Certifying the spin gap of p-phenylenediamine in the Hubbard model

The molecule is C₆H₈N₂, with the SMILES Nc1ccc(N)cc1. Its eight heavy atoms, numbered in that order, have one π orbital each, and the eight bonds are 1–2–3–4–5–6, 7–8, 2–8 and 5–7. The Hamiltonian is H = −t Σ hᵢⱼ + Σ εᵢnᵢ + U Σ nᵢ↑nᵢ↓, where hᵢⱼ = Σσ (c†ᵢσ cⱼσ + h.c.) hops along a bond. Here t = 1 and U = 6, so energies are in units of t. The site energy εᵢ is −4.5 on nitrogens 1 and 6, and 0 elsewhere.

For 10 π electrons in this finite lattice model, E(S) is the lowest energy with total spin S. Which spin lies lowest, and by how much?

Bounds are rounded outwards (lower ones down, upper ones up). Gaps and percentages come from the rounded numbers.

The Hückel levels are −4.738, −4.728, −1.883, −1, −0.824, 1, 1.121 and 2.053, so 10 free electrons close a shell below a gap of 1.824. Atom by atom, the frontier orbitals are (0.15, −0.55, −0.30, 0.30, 0.55, −0.15, 0.30, −0.30) at −0.824 and (0, 0, 0.50, −0.50, 0, 0, 0.50, −0.50) at 1.

S | multiplets | free electrons | E(S) ≤ (numerical eigenvector)
0 | 1,176 | −26.35 | −9.101
1 | 1,512 | −24.52 | −8.612
2 | 420 | −22.40 | −7.677
3 | 28 | −18.47 | −6.466

The trial states suggest Δ = E(1) − E(0) ≈ 0.489, but a positive lower bound on Δ needs a lower bound on E(1) above −9.101. We minimize ⟨H⟩ over moments for which ⟨A†B⟩ is a positive semidefinite matrix, and verify the dual solution in interval arithmetic. The sector enters as ⟨A†Z⟩ = 0 for Z = Σnᵢ − 10 and the total Sᶻ − S and S⁺, which annihilate a multiplet's top state. Moments are averaged over the four permutations of the atoms that preserve H. Rung 0 draws A and B from 1, cᵢσ, nᵢ, nᵢ↑nᵢ↓, cᵢ↑cᵢ↓ and the spins Sᵢ, and each later rung adds a family, all together with adjoints, spin-rotated images and i ↔ j.

rung | added | moments | seconds | E(0) ≥ | E(1) ≥ | Δ ≥ | Δ ≤
0 | – | 78 and 137 | 0.2 | −14.344 | −12.411 | −3.310 | 5.732
1 | nᵢ↓cᵢ↑ on the 8 atoms | 106 and 193 | 0.3 | −9.757 | −9.258 | −0.157 | 1.145
2 | Sᶻᵢcⱼ↑ + S⁻ᵢcⱼ↓ on the 8 bonds | 190 and 368 | 0.6 | −9.362 | −8.805 | 0.296 | 0.750
3 | Sᶻᵢcₖ↑ + S⁻ᵢcₖ↓ on the 10 pairs i, k two bonds apart | 348 and 725 | 2.4 | −9.264 | −8.746 | 0.355 | 0.652
4 | nᵢcⱼ↑ on the 8 bonds | 515 and 1071 | 5.9 | −9.249 | −8.725 | 0.376 | 0.637
5 | Sᶻᵢ(nⱼ↓ − ½)cⱼ↑ + S⁻ᵢ(nⱼ↑ − ½)cⱼ↓ on the 8 bonds | 725 and 1505 | 11 | −9.171 | −8.700 | 0.401 | 0.559
6 | c†ᵢσ cⱼσ′ and cᵢσ cⱼσ′ on the 8 bonds | 802 and 1701 | 13 | −9.168 | −8.695 | 0.406 | 0.556
7 | S⁺ᵢcⱼ↓ on the 8 bonds | 816 and 2189 | 34 | −9.168 | −8.678 | 0.423 | 0.556

Rung 2 is the first to prove Δ > 0, and the last bracket is 27% as wide as the expected gap. For the other spins, rung 1 without the condition on S⁺ gives E(S) ≥ −8.114 for all S ≥ 2. So the ground state is a singlet, and these bounds put every other spin at least 0.423 higher. Here the sectors are small enough for verified Cholesky factorizations of H − E. With the numerical eigenvectors they give −9.1014 ≤ E(0) ≤ −9.1013 and −8.6124 ≤ E(1) ≤ −8.6123, so 0.4889 ≤ Δ ≤ 0.4891. The differences of each rung's two lower bounds, 0.499, 0.557, 0.518, 0.524, 0.471, 0.473 and 0.490 from rung 1 on, are only estimates. At rung 7, a rotation-invariant mixture with only ⟨S²⟩ ≥ 2 has 816 moments and gives E(1) ≥ −9.022, a loss of 0.344. Keeping Sᶻ = 1 but dropping the condition on S⁺ gives −8.678, with no loss at these digits.

Some uncertified moments at rung 7, beside the symmetry-averaged trial states', are:

moment | S = 0, optimum | S = 0, trial | S = 1, optimum | S = 1, trial
⟨Sᶻ₁⟩ | 0.000 | 0.000 | 0.010 | 0.010
⟨Sᶻ₂⟩ | 0.000 | 0.000 | 0.162 | 0.166
⟨Sᶻ₃⟩ | 0.000 | 0.000 | 0.164 | 0.162
⟨h₁₂⟩ | 0.443 | 0.438 | 0.440 | 0.432
⟨h₂₃⟩ | 0.836 | 0.824 | 0.665 | 0.644
⟨h₃₄⟩ | 0.848 | 0.834 | 0.681 | 0.664
electrons per orbital at −1.000 | 1.546 | 1.537 | 1.347 | 1.341
electrons per orbital at −0.824 | 1.562 | 1.558 | 1.341 | 1.333
electrons per orbital at 1.000 | 0.460 | 0.466 | 0.656 | 0.661
electrons per orbital at 1.121 | 0.442 | 0.448 | 0.660 | 0.670